A trapped particle with a non-parabolic dispersion

(a) A particle in three dimensions has the energy K + r², with ħ = 1 and K = p⁶/4 + p²/4, where p is the size of its momentum. Enclose its lowest level with angular momentum ℓ = 1, written E₀.
(b) As in (a), with K = p⁶/2 + p²/4.

Bounds are rounded outwards (lower ones down, upper ones up). Gaps and percentages come from the rounded numbers as printed.

(a) In momentum space the trap acts as the kinetic energy and K as the potential. Renaming p as r gives H = −∇² + V. Here V = r⁶/4 + r²/4. Writing ψ = rYf(r), with Y a spherical harmonic, makes f a radial function in 5 dimensions, with ∇²f = f″ + 4f′/r and weight r⁴.

For real W(r), integrating ‖f′ + Wf‖² by parts gives H = A†A + U, with A = d/dr + W and U = V + div W − W², where div W = W′ + 4W/r (it is enough to treat f that vanish near r = 0). As A†A ≥ 0, E₀ ≥ inf U, and a number lies under U if the difference can be written with no negative term.

With W = ar, U = r⁶/4 + (1/4 − a²)r² + 5a, and inf U is largest near a = 1.52. For W = 3r/2,
  div W = 15/2 and W² = 9r²/4
  U = r⁶/4 − 2r² + 15/2
  U − 21/4 = r⁶/4 − 2r² + 9/4 = (1/4)r²(r² − 2)² + (r² − 3/2)² ≥ 0
so E₀ ≥ 21/4 = 5.25.

Upper bound. The mean energy of any trial state is at least E₀. The state f = e^(−ar²/2) has ⟨rⁿ⁺²⟩/⟨rⁿ⟩ = (n + 5)/(2a), and kinetic energy 5a/2. So ⟨H⟩ = 5a/2 + 315/(32a³) + 5/(8a), which has a minimum near a = 1.89, and a = 2 gives E₀ ≤ 5 + 315/256 + 5/16 = 1675/256 < 6.543.

A more flexible state does better. Take f = (1 + r²)φ with φ = e^(−5r²/4), so that f′/φ = −5r³/2 − r/2. Averaging over the normalized φ², ⟨rⁿ⁺²⟩/⟨rⁿ⟩ = (n + 5)/5, so ⟨r²⟩ = 1, ⟨r⁴⟩ = 7/5, ⟨r⁶⟩ = 63/25, ⟨r⁸⟩ = 693/125 and ⟨r¹⁰⟩ = 9009/625. Then
  norm = ⟨r⁴ + 2r² + 1⟩ = 7/5 + 2 + 1 = 22/5
  kinetic = ⟨25r⁶/4 + 5r⁴/2 + r²/4⟩ = 63/4 + 7/2 + 1/4 = 39/2
  potential = ⟨r¹⁰/4 + r⁸/2 + r⁶/2 + r⁴/2 + r²/4⟩ = 9009/2500 + 693/250 + 63/50 + 7/10 + 1/4 = 5366/625
and E₀ ≤ (39/2 + 5366/625)/(22/5) = 35107/5500 < 6.384.

So 5.250 ≤ E₀ ≤ 6.384, a gap of 18% of the height above the bottom of the well. Numerically (uncertified) E₀ ≈ 6.3401. On the same scale the lower bound misses it by 17%, and the upper bounds 6.543 and 6.384 by 3.2% and 0.69%.

(b) Here V = r⁶/2 + r²/4.

With W = ar, U = r⁶/2 + (1/4 − a²)r² + 5a, and inf U is largest near a = 1.79. For W = 2r,
  div W = 10 and W² = 4r²
  U = r⁶/2 − 15r²/4 + 10
  U − 6 = r⁶/2 − 15r²/4 + 4 = (r² − 3/2)²(r²/2 + 15/16) + (9/16)(r² − 11/6)² ≥ 0
so E₀ ≥ 6.

Upper bound. The state f = e^(−ar²/2) has ⟨rⁿ⁺²⟩/⟨rⁿ⟩ = (n + 5)/(2a), and kinetic energy 5a/2. So ⟨H⟩ = 5a/2 + 315/(16a³) + 5/(8a), which has a minimum near a = 2.23, and a = 7/3 gives E₀ ≤ 35/6 + 1215/784 + 15/56 = 17995/2352 < 7.651.

A more flexible state does better. Take f = (1 + 6r²/5)φ with φ = e^(−3r²/2), so that f′/φ = −18r³/5 − 3r/5. Averaging over the normalized φ², ⟨rⁿ⁺²⟩/⟨rⁿ⟩ = (n + 5)/6, so ⟨r²⟩ = 5/6, ⟨r⁴⟩ = 35/36, ⟨r⁶⟩ = 35/24, ⟨r⁸⟩ = 385/144 and ⟨r¹⁰⟩ = 5005/864. Then
  norm = ⟨36r⁴/25 + 12r²/5 + 1⟩ = 7/5 + 2 + 1 = 22/5
  kinetic = ⟨324r⁶/25 + 108r⁴/25 + 9r²/25⟩ = 189/10 + 21/5 + 3/10 = 117/5
  potential = ⟨18r¹⁰/25 + 6r⁸/5 + 43r⁶/50 + 3r⁴/5 + r²/4⟩ = 1001/240 + 77/24 + 301/240 + 7/12 + 5/24 = 377/40
and E₀ ≤ (117/5 + 377/40)/(22/5) = 1313/176 < 7.461.

So 6.000 ≤ E₀ ≤ 7.461, a gap of 20% of the height above the bottom of the well. Numerically (uncertified) E₀ ≈ 7.4174. On the same scale the lower bound misses it by 19%, and the upper bounds 7.651 and 7.461 by 3.1% and 0.59%.